Relaxation rate of a birth–death process with pairwise autocatalysis

A count n = 0, 1, 2, … rises by one at rate b(n) = 16 + 0.25n(n − 1) (inflow + pairwise autocatalysis) and falls by one at rate d(n) = 0.5n(n − 1) + 4 min(n, 5) (pairwise competition + service). Bound the generator's gap Δ, with no cut-off on n.

Bounds are rounded outwards (lower ones down, upper ones up), and the constant B in Hardy's inequality is rounded up. Percentages come from the printed bounds.

For any observable f, the differences f(n+1) − f(n) decay under a tridiagonal matrix whose row n is −d(n), a(n) = b(n) + d(n+1), −b(n+1). Constants drop out, so its lowest level is Δ. A positive trial vector with successive ratios v(n) gives Chen's Barta-type bound Δ ≥ inf κ(n), κ = a(n) − d(n)/v(n−1) − b(n+1)v(n).
With v = 1, κ = 0.5n for n ≥ 5, and runs 4, 4.5, 5, 5.5, 6, 2.5, 3, 3.5, …. Its least value is at n = 5, so Δ ≥ 5/2.
With v = 21/20, κ = (19n² + 779n + 256)/1680 for n ≥ 5, and runs 3.2, 3.87, 255/56, 737/140, 6.00, 771/280, 401/120, 83/21, …. Its least value is at n = 5, so Δ ≥ 771/280.

From π(n+1)/π(n) = b(n)/d(n+1), the equilibrium π runs 0.0283, 0.1130, 0.2009, 0.2210, 0.1758, 0.1114, 0.0668, 0.0383, 0.0211, 0.0113, 0.0059, 0.0030, …, with median 3. Hardy's inequality gives Δ ≥ 1/(4B), where B is the largest product of a tail's probability and the resistance Σ1/(πb) between it and the median. From the unrounded π, the largest on each side are 0.141 × 0.855 for n ≤ 1 and 0.150 × 0.986 for n ≥ 6. So Δ ≥ 1/(4 × 0.148) ≥ 1.68.

To force κ ≥ x, take p(n) = b(n+1)v(n) from the pivots p(n) = a(n) − x − b(n)d(n)/p(n−1):
n | b | d | a | p at x = 4.5, rounded down | at 4.6, up
0 | 16 | 0 | 20 | 15.5 | 15.4
1 | 16 | 4 | 25 | 16.3 | 16.3
2 | 16.5 | 9 | 31.5 | 17.8 | 17.8
3 | 17.5 | 15 | 39.5 | 20.2 | 20.2
4 | 19 | 22 | 49 | 23.8 | 23.8
5 | 21 | 30 | 56 | 25 | 25
6 | 23.5 | 35 | 64.5 | 27.1 | 27
7 | 26.5 | 41 | 74.5 | 29.9 | 29.7
8 | 30 | 48 | 86 | 33.3 | 33
9 | 34 | 56 | 99 | 37.3 | 36.8
10 | 38.5 | 65 | 113.5 | 41.9 | 40.9
11 | 43.5 | 75 | 129.5 | 47.1 | 45.2
12 | 49 | 86 | 147 | 53 | 49.2
13 | 55 | 98 | 166 | 59.8 | 51.9
14 | 61.5 | 111 | 186.5 | 67.8 | 50.4
15 | 68.5 | 125 | 208.5 | 77.7 | 34.1
16 | 76 | 140 | 232 | – | −84.6
As p(15) ≥ b(16), continue with v = 1. Then κ(16 + j) − 4.5 ≥ 0.5j + 3.5 ≥ 0, so Δ ≥ 4.5. The pivot −84.6 shows that a finite block has a level at or below 4.6, so Δ ≤ 4.6.

The same two tests, with x optimized:
pivots kept | tail v | Δ ≥ | Δ ≤ | width over the best upper bound | seconds
4 | 9/8 | 2.89 | 8.80 | 130% | 0.03
7 | 11/10 | 4.22 | 5.96 | 38% | 0.02
11 | 1 | 4.509 | 4.79 | 6.2% | 0.02
15 | 1 | 4.5346 | 4.569 | 0.76% | 0.02
19 | 1 | 4.53850 | 4.5415 | 0.066% | 0.02
22 | 1 | 4.53879 | 4.53921 | 0.0093% | 0.02
26 | 1 | 4.53883 | 4.53887 | <0.001% | 0.02

So 4.53883 ≤ Δ ≤ 4.53887, a width of under 0.001% of the upper bound. Hardy reaches 37% of that bound, and v = 21/20 reaches 61%. The test function n has ⟨b⟩/Var n ≈ 19.3/4.21, about 1.01 times that bound (uncertified).